Where Temple's bound loses for ¹Σ⁺, ³Σ⁺ and ³Π in BLiH⁷⁺ (line with spacings R and 3R/2, R = 0.8 bohr)

Two electrons move in the continuum around fixed nuclei: B, Li and H lie on a line in that order, with spacings R and 3R/2, where R = 0.8. In atomic units Ĥ = h₁ + h₂ + 1/r₁₂, with h = −∇²/2 − 5/r_B − 3/r_Li − 1/r_H. Energies omit the nuclear repulsion, 15/0.8 + 3/1.2 + 5/2 = 23.75. The point group is C∞v, of whose rotations about the z axis only multiples of 45° are used to sort the states. In each of the sectors ¹Σ⁺ (totally symmetric), ³Σ⁺ and ³Π (transforming like x), the levels are E₀ ≤ E₁ ≤ …, with each multiplet counted once. How is a trial function's residual spread over kinetic energy, and what does weighting it gain?

Bounds are rounded outwards (lower ones and ρ down, upper ones up), and gaps and percentages come from the printed numbers. Gaps, w and w·m are rounded up, and shares of ‖r‖² down.

Certified lower bounds on the levels of h include −16.896 (1σ), −10.725 (2σ), −6.743 (1π), −5.793 (3σ), −5.222 (4σ), −4.312 (2π) and −3.425 (3π). Their sums bound the levels of Ĥ, as the repulsion is positive. Bazley's projection, 1/r₁₂ ≥ (Q r₁₂ Q)⁻¹ with Q spanned by the pairs of 36 orbitals, restores part of it:

sector | some low configurations without repulsion | Bazley's E₀ ≥ | Bazley's E₁ ≥
¹Σ⁺ | (1σ)² −33.792, 1σ 2σ −27.621, 1σ 3σ −22.689 | −31.195 | −26.088
³Σ⁺ | 1σ 2σ −27.621, 1σ 3σ −22.689, 1σ 4σ −22.118 | −26.407 | −21.721
³Π | 1σ 1π −23.639, 1σ 2π −21.208, 1σ 3π −20.321 | −22.458 | −20.394

For a normalized ψ of K symmetrized correlated Gaussians, λ = ⟨Ĥ⟩ is an upper bound and r = (Ĥ − λ)ψ is the residual. If λ < ρ ≤ E₁, then (Ĥ − E₀)(Ĥ − ρ) ≥ 0, which gives Temple's E₀ ≥ λ − ‖r‖²/(ρ − λ). Even with half its kinetic energy, h is certified to stay above −32. So with T the electrons' kinetic energy and any s > 0, Ĥ + c ≥ (T + s)/2 for c = 64 + s/2. Dividing the product by Ĥ + c discounts the residual's short wavelengths, and gives the weighted bound E₀ ≥ λ − μ(ρ + c)/(ρ − λ) for a certified μ ≥ 2⟨r|(T + s)⁻¹|r⟩. Both norms are rounded up far enough to cover the rounding of λ.

Both norms come from m(t) = ⟨r|exp(−tT)|r⟩, in which kinetic energies above about 1/t are damped: ‖r‖² = m(0), and μ must be at least 2∫exp(−st)m(t)dt over t > 0. That integrand is convex, so trapezoids overestimate it, and any μ ≥ Σ w·m will do. The weight w is exp(−st) times the lengths of the intervals beside t, with 2/s for the unbounded one. Each sector's first table has m for several bases, and that sum for the largest, all rounded up. Its second compares some smaller bases' gaps with their error, estimated by the height δ of their λ above the best one.

¹Σ⁺ has ρ = −26.088, s = 20 and c = 74:

t | m, K = 16 | m, K = 64 | m, K = 256 | w | w·m
0 | 59.8 | 10.2 | 2.51 | 5.00×10⁻⁸ | 1.26×10⁻⁷
5×10⁻⁸ | not computed | not computed | 0.442 | 2.00×10⁻⁷ | 8.84×10⁻⁸
2×10⁻⁷ | not computed | not computed | 0.0854 | 9.50×10⁻⁷ | 8.12×10⁻⁸
1×10⁻⁶ | not computed | 1.97 | 0.0161 | 4.80×10⁻⁶ | 7.73×10⁻⁸
5×10⁻⁶ | not computed | 0.709 | 0.00515 | 1.90×10⁻⁵ | 9.79×10⁻⁸
2×10⁻⁵ | 17.9 | 0.292 | 0.00185 | 9.50×10⁻⁵ | 1.76×10⁻⁷
0.0001 | 6.90 | 0.0848 | 0.000583 | 0.000480 | 2.80×10⁻⁷
0.0005 | 2.64 | 0.0229 | 0.000214 | 0.00189 | 4.05×10⁻⁷
0.002 | 0.828 | 0.00664 | 8.25×10⁻⁵ | 0.00913 | 7.54×10⁻⁷
0.01 | 0.165 | 0.00138 | 1.52×10⁻⁵ | 0.0393 | 5.98×10⁻⁷
0.05 | 0.0238 | 0.000141 | 1.14×10⁻⁶ | 0.0516 | 5.89×10⁻⁸

The sum is at most 2.75×10⁻⁶. With μ = 2.75×10⁻⁶ and λ = −30.9296298 the gap is 2.75×10⁻⁶·47.912/4.8416298 ≤ 0.0000273, against Temple's 2.51/4.8416298 ≤ 0.519. So E₀ ∈ [−30.9296571, −30.9296298].

K | λ | δ | ‖r‖² | μ | Temple gap/δ | weighted gap/δ
4 | −30.640 | 0.290 | 200 | 0.473 | 152 | 17
8 | −30.862 | 0.0676 | 106 | 0.129 | 328 | 19
16 | −30.917 | 0.0126 | 59.8 | 0.0265 | 983 | 21
32 | −30.9282 | 0.00143 | 29.1 | 0.00331 | 4204 | 23
64 | −30.92952 | 0.000110 | 10.2 | 0.000267 | 19153 | 24

³Σ⁺ has ρ = −21.721, s = 20 and c = 74:

t | m, K = 16 | m, K = 64 | m, K = 256 | w | w·m
0 | 62.2 | 12.6 | 2.16 | 2.00×10⁻⁷ | 4.32×10⁻⁷
2×10⁻⁷ | not computed | not computed | 0.144 | 1.00×10⁻⁶ | 1.44×10⁻⁷
1×10⁻⁶ | not computed | not computed | 0.0293 | 4.80×10⁻⁶ | 1.41×10⁻⁷
5×10⁻⁶ | not computed | 1.59 | 0.00960 | 1.90×10⁻⁵ | 1.83×10⁻⁷
2×10⁻⁵ | 27.8 | 0.597 | 0.00402 | 9.50×10⁻⁵ | 3.82×10⁻⁷
0.0001 | 10.9 | 0.201 | 0.00156 | 0.000480 | 7.49×10⁻⁷
0.0005 | 3.34 | 0.0514 | 0.000588 | 0.00189 | 1.12×10⁻⁶
0.002 | 1.11 | 0.0144 | 0.000208 | 0.00913 | 1.90×10⁻⁶
0.01 | 0.258 | 0.00320 | 3.88×10⁻⁵ | 0.0393 | 1.53×10⁻⁶
0.05 | 0.0374 | 0.000404 | 3.58×10⁻⁶ | 0.0516 | 1.85×10⁻⁷

The sum is at most 6.77×10⁻⁶. With μ = 6.77×10⁻⁶ and λ = −26.3810686 the gap is 6.77×10⁻⁶·52.279/4.6600686 ≤ 0.0000760, against Temple's 2.16/4.6600686 ≤ 0.464. So E₀ ∈ [−26.3811446, −26.3810686].

K | λ | δ | ‖r‖² | μ | Temple gap/δ | weighted gap/δ
4 | −26.075 | 0.306 | 160 | 0.451 | 120 | 18
8 | −26.287 | 0.0941 | 105 | 0.153 | 244 | 19
16 | −26.360 | 0.0211 | 62.2 | 0.0376 | 635 | 20
32 | −26.3784 | 0.00267 | 30.6 | 0.00597 | 2461 | 25
64 | −26.38081 | 0.000259 | 12.6 | 0.000622 | 10440 | 27

³Π has ρ = −20.394, s = 20 and c = 74 (its Gaussians also reach ³Φ, which Bazley's bound puts above −18.896):

t | m, K = 16 | m, K = 64 | m, K = 256 | w | w·m
0 | 44.4 | 7.76 | 3.18 | 1.00×10⁻⁶ | 3.18×10⁻⁶
1×10⁻⁶ | not computed | not computed | 0.126 | 5.00×10⁻⁶ | 6.30×10⁻⁷
5×10⁻⁶ | not computed | 0.692 | 0.0351 | 1.90×10⁻⁵ | 6.67×10⁻⁷
2×10⁻⁵ | 17.2 | 0.333 | 0.0128 | 9.50×10⁻⁵ | 1.22×10⁻⁶
0.0001 | 5.78 | 0.129 | 0.00442 | 0.000480 | 2.13×10⁻⁶
0.0005 | 1.95 | 0.0419 | 0.00172 | 0.00189 | 3.26×10⁻⁶
0.002 | 0.659 | 0.0156 | 0.000772 | 0.00913 | 7.05×10⁻⁶
0.01 | 0.164 | 0.00431 | 0.000212 | 0.0393 | 8.34×10⁻⁶
0.05 | 0.0293 | 0.000565 | 2.63×10⁻⁵ | 0.0516 | 1.36×10⁻⁶

The sum is at most 2.79×10⁻⁵. With μ = 2.79×10⁻⁵ and λ = −22.424951 the gap is 2.79×10⁻⁵·53.606/2.030951 ≤ 0.000737, against Temple's 3.18/2.030951 ≤ 1.57. So E₀ ∈ [−22.425688, −22.424951].

K | λ | δ | ‖r‖² | μ | Temple gap/δ | weighted gap/δ
2 | −21.814 | 0.611 | 173 | 0.855 | 199 | 53
4 | −22.200 | 0.225 | 124 | 0.286 | 305 | 38
8 | −22.365 | 0.0600 | 77.5 | 0.0984 | 655 | 45
16 | −22.412 | 0.0130 | 44.4 | 0.0230 | 1692 | 47

At most 2.72 m(t) of ‖r‖² can lie at kinetic energies T < 1/t, so the rest lies higher. That share is shown for the largest basis, using a lower bound on its ‖r‖². The table also gives the factors by which the error and the two norms fall as K grows, and the enclosure's width relative to the ionization energy (the ion's ground energy, from a separate trial function, less this level's upper bound: −16.889 + 30.929 = 14.040 for ¹Σ⁺, −16.889 + 26.381 = 9.492 for ³Σ⁺, −16.889 + 22.424 = 5.535 for ³Π).

sector | share of ‖r‖² | K | δ falls by | μ by | ‖r‖² by | width | seconds for the largest basis
¹Σ⁺ | 1 − 2.72·0.0854/2.50 ≥ 90% at T > 5000000 | 16 → 64 | 115 | 99 | 5.9 | 0.00019% | 38
³Σ⁺ | 1 − 2.72·0.144/2.15 ≥ 81% at T > 5000000 | 16 → 64 | 81 | 60 | 4.9 | 0.00080% | 43
³Π | 1 − 2.72·0.126/3.16 ≥ 89% at T > 1000000 | 4 → 16 | 17 | 12 | 2.8 | 0.013% | 75